Lowest level of a decomino with free and hard walls

· A · · ·
B C D E F
G H I J ·

In the union of these 10 unit squares, a particle has the energy ∫|∇ψ|² + ∮αψ², so that ∂ψ/∂n + αψ = 0 on the boundary. Here α = ∞ (hard, ψ = 0) along the right of A and the right of F; and α = 0 (free, or Neumann) on every other wall. Bound the lowest eigenvalue λ, in the continuum. Which shared edges matter most to the lower bound?

Bounds are rounded outwards (lower ones down, upper ones up). Gaps and losses come from the printed bounds.

Along a straight run of squares, the energy per unit probability is at least the lowest level of an interval with the same length and end coefficients.

direction | runs | length | α at the ends | level ≥
along x | A | 1 | 0, ∞ | 2.467
along x | BCDEF | 5 | 0, ∞ | 0.098
along x | GHIJ | 4 | 0, 0 | 0
along y | ACH | 3 | 0, 0 | 0
along y | BG, DI, EJ | 2 | 0, 0 | 0
along y | F | 1 | 0, 0 | 0

No square's two runs are cheaper than G's, so slicing gives only λ ≥ 0.

From above, try a piecewise bilinear ψ with these corner values:

 ·  3  0  ·  ·  ·
17 11  0 11  8  0
18 16 14 12 10  0
19 18 16 14 14  ·

Summed over A to J, ∫|∇ψ|² = (454 + 166 + 876 + 628 + 52 + 496 + 28 + 48 + 48 + 64)/6 = 1430/3 and ∫ψ² = (652 + 8728 + 4200 + 3352 + 3808 + 976 + 11356 + 9240 + 7080 + 5656)/36 = 13762/9. So λ ≤ 2145/6881 ≤ 0.3118.

Hersch's method gives each shared edge its own number p, and adds p∫ψ² over that edge to the energy on one side and −p∫ψ² on the other, which changes nothing in total. Each square then separates into intervals with these Robin coefficients at their ends (α at walls), and λ is at least the lowest square's level. The table gives each interval's two coefficients and its ground state, with rounded constants and coordinates measured within the square, and adds up the exact levels, each rounded down.

square | x ends: ground state | y ends: ground state | level ≥
A | (0, ∞): cos(πx/2) | (−1.37, 0): cosh(1.51(1−y)) | 2.467 − 2.282 = 0.185
B | (0, 0.34): cos(0.552x) | (−0.13, 0): cosh(0.369(1−y)) | 0.304 − 0.136 = 0.168
C | (−0.34, −0.19): cosh(0.749(1−x) − 0.26) | (−0.14, 1.37): sin(0.852(1−y) + 0.56) | −0.561 + 0.725 = 0.164
D | (0.19, 0.16): cos(0.583x − 0.32) | (−0.16, 0): cosh(0.411(1−y)) | 0.339 − 0.169 = 0.170
E | (−0.16, 0.94): cos(0.704x + 0.22) | (−0.3, 0): cosh(0.577(1−y)) | 0.496 − 0.333 = 0.163
F | (−0.94, ∞): sin(0.422(1−x)) | (0, 0): 1 | 0.177
G | (0, 0.04): cos(0.199x) | (0, 0.13): cos(0.353y) | 0.039 + 0.124 = 0.163
H | (−0.04, 0.08): cos(0.191x + 0.21) | (0, 0.14): cos(0.366y) | 0.036 + 0.133 = 0.169
I | (−0.08, 0.1): cos(0.109x + 0.63) | (0, 0.16): cos(0.390y) | 0.011 + 0.151 = 0.162
J | (−0.1, 0): cosh(0.322(1−x)) | (0, 0.3): cos(0.522y) | −0.104 + 0.272 = 0.168

Hence λ ≥ 0.162, set by I. Subdividing tightens this. Each row below uses the optimal p on its grid for the lower bound, and Rayleigh–Ritz with piecewise biquadratic functions for the upper one. Graded parts grow as 1:3:5:… from both ends.

parts per side | numbers p | functions | lower | upper | gap/upper | time
1 | 12 | 51 | 0.167 | 0.252 | 34% | 5 ms
2 equal | 64 | 183 | 0.182 | 0.239 | 24% | 10 ms
4 graded | 288 | 687 | 0.201 | 0.228 | 12% | 20 ms
8 graded | 1216 | 2655 | 0.211 | 0.223 | 5.4% | 80 ms
16 graded | 4992 | 10431 | 0.2164 | 0.2209 | 2.0% | 0.6 s

The undivided squares give 0.1673 with optimal p. Here one edge at a time is held at p = 0, a plain Neumann cut, and the others are re-optimized.

edge | size of its best p | λ ≥ | loss
A–C | 1.38 | 0.0602 | 0.1071
E–F | 0.94 | 0.0908 | 0.0765
B–C | 0.34 | 0.1358 | 0.0315
E–J | 0.31 | 0.1480 | 0.0193
C–D | 0.20 | 0.1593 | 0.0080
B–G | 0.13 | 0.1603 | 0.0070
D–E | 0.15 | 0.1620 | 0.0053
D–I | 0.16 | 0.1627 | 0.0046
C–H | 0.14 | 0.1633 | 0.0040
I–J | 0.11 | 0.1639 | 0.0034
H–I | 0.08 | 0.1644 | 0.0029
G–H | 0.05 | 0.1663 | 0.0010